Order of two Bloch levels at Γ in an orthorhombic lattice with space group P2₁2₁2

A particle in the infinite continuum has H = −∇² + V, with

V = 0.2 C₁ − 0.4 C₂ + 0.4 C₃ − 0.4 C₄
C₁ = cos z
C₂ = cos x cos y
C₃ = cos y sin z
C₄ = sin x sin y sin z

The coordinates are the phases bᵢ·r of the cell's reciprocal basis, so ∇² = ∂x² + 0.75∂y² + 1.25∂z², with energies in units of ħ²b₁²/2m. Reciprocal vectors G = (h, j, l) have integer entries, and |G|² = h² + 0.75j² + 1.25l².

At Bloch vector k = (0, 0, 0), sector A is even under (x, y, z) → (−x, −y, z), and odd under (−x + π, y + π, −z). Sector B is odd under (−x, −y, z) and (−x + π, y + π, −z). Bound their lowest levels, E_A and E_B, and Δ = E_B − E_A.

Bounds are rounded outwards (lower ones down, upper ones up). Percentages, and bounds on Δ for this V, come from the printed numbers.

Term by term V ≥ −(0.2×1 + 0.4×1 + 0.4×1 + 0.4×1) = −1.4, and subdividing the cell proves V ≥ v = −0.848.

Sector A has symmetrized waves of kinetic energy 0.75, 1, 1.25, …, of which eleven are needed.

function | kinetic energy t | mean square
f₁ = cos y | 0.75 | 1/2
f₂ = cos x | 1 | 1/2
f₃ = sin z | 1.25 | 1/2
f₄ = cos y cos z | 2 | 1/4
f₅ = cos x cos z | 2.25 | 1/4
f₆ = cos x cos y sin z | 3 | 1/8
f₇ = cos x cos 2y | 4 | 1/4
f₈ = cos 2y sin z | 4.25 | 1/4
f₉ = cos 2x cos y | 4.75 | 1/4
f₁₀ = sin x sin 2y sin z | 5.25 | 1/8
f₁₁ = sin 2x sin y sin z | 6 | 1/8

C₁f₁ = f₄
C₂f₁ = (1/2) f₂ + (1/2) f₇
C₃f₁ = (1/2) f₃ + (1/2) f₈
C₄f₁ = (1/2) f₁₀
Vf₁ = −0.2 f₂ + 0.2 f₃ + 0.2 f₄ − 0.2 f₇ + 0.2 f₈ − 0.2 f₁₀
C₁f₂ = f₅
C₂f₂ = (1/2) f₁ + (1/2) f₉
C₃f₂ = f₆
C₄f₂ = (1/2) f₁₁
Vf₂ = −0.2 f₁ + 0.2 f₅ + 0.4 f₆ − 0.2 f₉ − 0.2 f₁₁

So f₁ has energy θ = 0.75, and squared couplings (after normalization) w₂ = 0.2² = 0.04, w₃ = 0.2² = 0.04, w₄ = 0.2²/2 = 0.02, w₇ = 0.2²/2 = 0.02, w₈ = 0.2²/2 = 0.02 and w₁₀ = 0.2²/4 = 0.01. Orthogonal to f₁ and f₂, H ≥ t + v ≥ 1.25 − 0.848 = 0.402. So E = 0.29 is a lower bound if the Schur complement of H − E on f₁ and f₂ is nonnegative. Each other function lowers that by at most the product of its couplings over t + v − E, which leaves 1/2 × [[a, b], [b, c]], with
a = 0.46 − 0.04/0.112 − 0.02/0.862 − 0.02/2.862 − 0.02/3.112 − 0.01/4.112 ≥ 0.0638
c = 0.71 − 0.02/1.112 − 0.04/1.862 − 0.02/3.612 − 0.01/4.862 ≥ 0.6629
b = −0.2
As a > 0 and ac ≥ b², E_A ≥ 0.29. From above, f₁ + u f₂ has energy (0.75 − 0.4 u + u²)/(1 + u²), and u = 0.55 gives E_A ≤ 0.640.

Sector B starts at t = 0.75, 1.75, 2, …, of which eleven are needed.

function | t | mean square
g₁ = sin y | 0.75 | 1/2
g₂ = sin y cos z | 2 | 1/4
g₃ = sin x sin z | 2.25 | 1/4
g₄ = cos x sin 2y | 4 | 1/4
g₅ = sin 2y sin z | 4.25 | 1/4
g₆ = sin x cos 2y sin z | 5.25 | 1/8
g₇ = cos x sin 2y cos z | 5.25 | 1/8
g₈ = sin y cos 2z | 5.75 | 1/4
g₉ = sin x sin 2z | 6 | 1/4
g₁₀ = sin 2y sin 2z | 8 | 1/4
g₁₁ = sin x cos 2y sin 2z | 9 | 1/8

C₁g₁ = g₂
C₂g₁ = (1/2) g₄
C₃g₁ = (1/2) g₅
C₄g₁ = (1/2) g₃ − (1/2) g₆
Vg₁ = 0.2 g₂ − 0.2 g₃ − 0.2 g₄ + 0.2 g₅ + 0.2 g₆
C₁g₂ = (1/2) g₁ + (1/2) g₈
C₂g₂ = (1/2) g₇
C₃g₂ = (1/4) g₁₀
C₄g₂ = (1/4) g₉ − (1/4) g₁₁
Vg₂ = 0.1 g₁ − 0.2 g₇ + 0.1 g₈ − 0.1 g₉ + 0.1 g₁₀ + 0.1 g₁₁

Here θ = 0.75, and w₂ = 0.2²/2 = 0.02, w₃ = 0.2²/2 = 0.02, w₄ = 0.2²/2 = 0.02, w₅ = 0.2²/2 = 0.02 and w₆ = 0.2²/4 = 0.01. Keeping g₁ and g₂, with E = 0.6883 below 1.75 − 0.848:
a = 0.0617 − 0.02/0.7137 − 0.02/2.4637 − 0.02/2.7137 − 0.01/3.7137 ≥ 0.01549
c = 0.65585 − 0.01/3.7137 − 0.005/4.2137 − 0.005/4.4637 − 0.005/6.4637 − 0.0025/7.4637 ≥ 0.64974
b = 0.1
As a > 0 and ac ≥ b², E_B ≥ 0.6883. From above, g₁ + u g₂ has energy (0.75 + 0.2 u + u²)/(1 + 0.5 u²), and u = −0.16 gives E_B ≤ 0.7343.

So far 0.0483 ≤ Δ ≤ 0.4443, which already puts A lower. Now let P project on a sector's n functions of least kinetic energy, listed above or not. Ritz's upper bound ignores the rest. Schur's lower bound keeps the couplings to them, but lowers V to −0.848 among them. Aronszajn's lowers W = V + 0.848 ≥ 0 to WP(PWP)⁻¹PW, and also bounds the second level, which Temple's inequality needs.

sector | n | Ritz (upper) | Schur | Aronszajn | Temple | (upper − best lower)/splitting | time
A | 1 | 0.75 | 0.07 | 0.13 | no bound | 408% | 4 ms
A | 3 | 0.592 | 0.532 | 0.537 | 0.296 | 36% | 4 ms
A | 8 | 0.569 | 0.551 | 0.552 | 0.462 | 11% | 4 ms
A | 19 | 0.55526 | 0.55497 | 0.55497 | 0.55177 | 0.19% | 5 ms
A | 42 | 0.5550135 | 0.5550057 | 0.5550058 | 0.5548411 | 0.0051% | 8 ms
A | 93 | 0.55500625 | 0.55500624 | 0.55500624 | 0.55500609 | 6.6×10⁻⁶% | 22 ms
B | 1 | 0.750 | 0.663 | 0.671 | 0.157 | 52% | 4 ms
B | 3 | 0.735 | 0.686 | 0.691 | 0.626 | 29% | 4 ms
B | 8 | 0.715 | 0.704 | 0.704 | 0.681 | 7.2% | 5 ms
B | 20 | 0.706934 | 0.706841 | 0.706843 | 0.706223 | 0.060% | 6 ms
B | 45 | 0.7068537 | 0.7068511 | 0.7068511 | 0.7068231 | 0.0017% | 11 ms

Hence 0.15184485 ≤ Δ ≤ 0.15184746, and A is lower. Among all the levels at this k (uncertified), E_A is band 2 and E_B is band 3.

First-order perturbation theory gives Δ = 0, missing the splitting. Second order gives 0.75 − 0.04/0.25 − 0.04/0.5 − 0.02/1.25 − 0.02/3.25 − 0.02/3.5 − 0.01/4.5 ≈ 0.47991 for A, which is provably too low, by about 49% of |Δ|. For B it gives 0.75 − 0.02/1.25 − 0.02/1.5 − 0.02/3.25 − 0.02/3.5 − 0.01/4.5 ≈ 0.70658, which is provably too low, by about 0.18% of |Δ|.

With λV in place of V, the two unrounded second-order sums predict Δ ≈ 0.2267 λ².

λ | predicted | certified Δ
−1 | 0.227 | [0.151, 0.152]
0.25 | 0.0142 | [0.0135, 0.0136]
0.5 | 0.0567 | [0.0488, 0.0489]
1 | 0.227 | [0.151, 0.152]
2 | 0.907 | [0.393, 0.394]
4 | 3.63 | [0.844, 0.845]